Ground state of 7 logarithmic charges on the half-line x > 0 beside 1 fixed charge

7 classical unit charges move on the half-line x > 0, with the pair energy −ln|x − x′|. Each also has the energy U(x) = (1/2)x − 2 ln|x|, from a uniform field and a charge 2 fixed at 0. Find the lowest energy E₀, and how close small clusters come to it from below.

Bounds are rounded outwards (lower ones down, upper ones up). Gaps come from the printed bounds.

With the order fixed, every term is convex, so the energy lies above its tangent plane and a stationary point is that sector's minimum. Following Stieltjes, let y = Π(x − x_i). The force on x_i from the other mobile charges is y″/(2y′), and must equal U′ = 1/2 − 2/x. So xy″ + (−x + 4)y′ vanishes at all 7 zeros of y, and is a multiple of y. The leading power fixes the factor as −7.

The operator acts as x ↦ −x + 4, x² ↦ −2x² + 10x, x³ ↦ −3x³ + 18x², x⁴ ↦ −4x⁴ + 28x³, x⁵ ↦ −5x⁵ + 40x⁴, x⁶ ↦ −6x⁶ + 54x⁵, x⁷ ↦ −7x⁷ + 70x⁶. Matching powers from the top, each coefficient is the one before times −70, −27, −40/3, −7, −18/5, −5/3, −4/7, so y is proportional to the Laguerre polynomial x⁷ − 70x⁶ + 1890x⁵ − 25200x⁴ + 176400x³ − 635040x² + 1058400x − 604800, with zeros at 1.148, 2.727, 4.955, 7.936, 11.846, 17.026, 24.362.

The energy needs only symmetric functions. The discriminant Π(x_i − x_j)² is 2³⁶·3²¹·5¹²·7¹⁰, while |y(0)| = 2⁷·3³·5²·7 and Σx = 70. So
E₀ = 35 − 32 ln 2 − 16.5 ln 3 − 10 ln 5 − 7 ln 7,
which lies between −35.023563 and −35.023562.

Cluster bounds, for comparison. Averaging over all subsets of m charges, E is 42/(m(m − 1)) times the mean energy of a subset in the weaker field tU, with t = (m − 1)/6. The same equation gives a subset's minimum. The last column is the gap per pair, relative to the unit coupling.
m | t | polynomial | best positions | minimum | factor | lower bound | gap
2 | 1/6 | x² − 20x + 40 | 2.254, 17.746 | −2.30328 | 21 | −48.369 | 64%
3 | 1/3 | x³ − 30x² + 210x − 280 | 1.741, 7.897, 20.362 | −6.02105 | 7 | −42.148 | 34%
4 | 1/2 | x⁴ − 40x³ + 480x² − 1920x + 1920 | 1.487, 5.143, 11.462, 21.908 | −11.18238 | 7/2 | −39.139 | 20%
5 | 2/3 | 2x⁵ − 100x⁴ + 1700x³ − 11900x² + 32725x − 26180 | 1.331, 3.89, 7.926, 13.887, 22.966 | −17.75093 | 21/10 | −37.277 | 11%
6 | 5/6 | … | 1.225, 3.181, 6.077, 10.107, 15.66, 23.75 | −25.70332 | 7/5 | −35.985 | 4.6%